Sobolev's inequality for an ellipsoidal well

A particle in three dimensions has H = −∇² − λv (ħ²/2m = 1), with v = e^(−s) and s² = 2x² + 3y² − yz + 2z². Enclose the coupling λ* above which it binds.

Bounds are rounded outwards (lower ones down, upper ones up). Their gap and ratio come from the rounded numbers as printed.

Sobolev's inequality ∫|∇ψ|² ≥ 3(π/2)^(4/3)‖ψ‖₆² and Hölder's exclude binding while λ(∫v^(3/2))^(2/3) ≤ 3(π/2)^(4/3). The form s² has the matrix [[2, 0, 0], [0, 3, −1/2], [0, −1/2, 2]], with determinant 23/2 and trace 7. As ∫s²v^(3/2) ds = 16/27, ∫v^(3/2) = 4π·(16/27)/√(23/2) = 64√46·π/621, and λ* ≥ 3(16767π²/131072)^(1/3) > 3.242.

For a trial function f(s), cut off far out, |∇s|² averages to a third of the trace. Here f = (1 − e^(−2s/3))/s has ∫s²f′² ds = 1/3 and ∫s²vf² ds = 8/35, so λ* ≤ (7/3)·(1/3)/(8/35) = 245/72 < 3.403.

So 3.242 ≤ λ* ≤ 3.403, a gap of 4.7% of the upper bound. The bounds' ratio is 1.05, of which a factor 1.03 is the arithmetic over the geometric mean of the matrix's eigenvalues.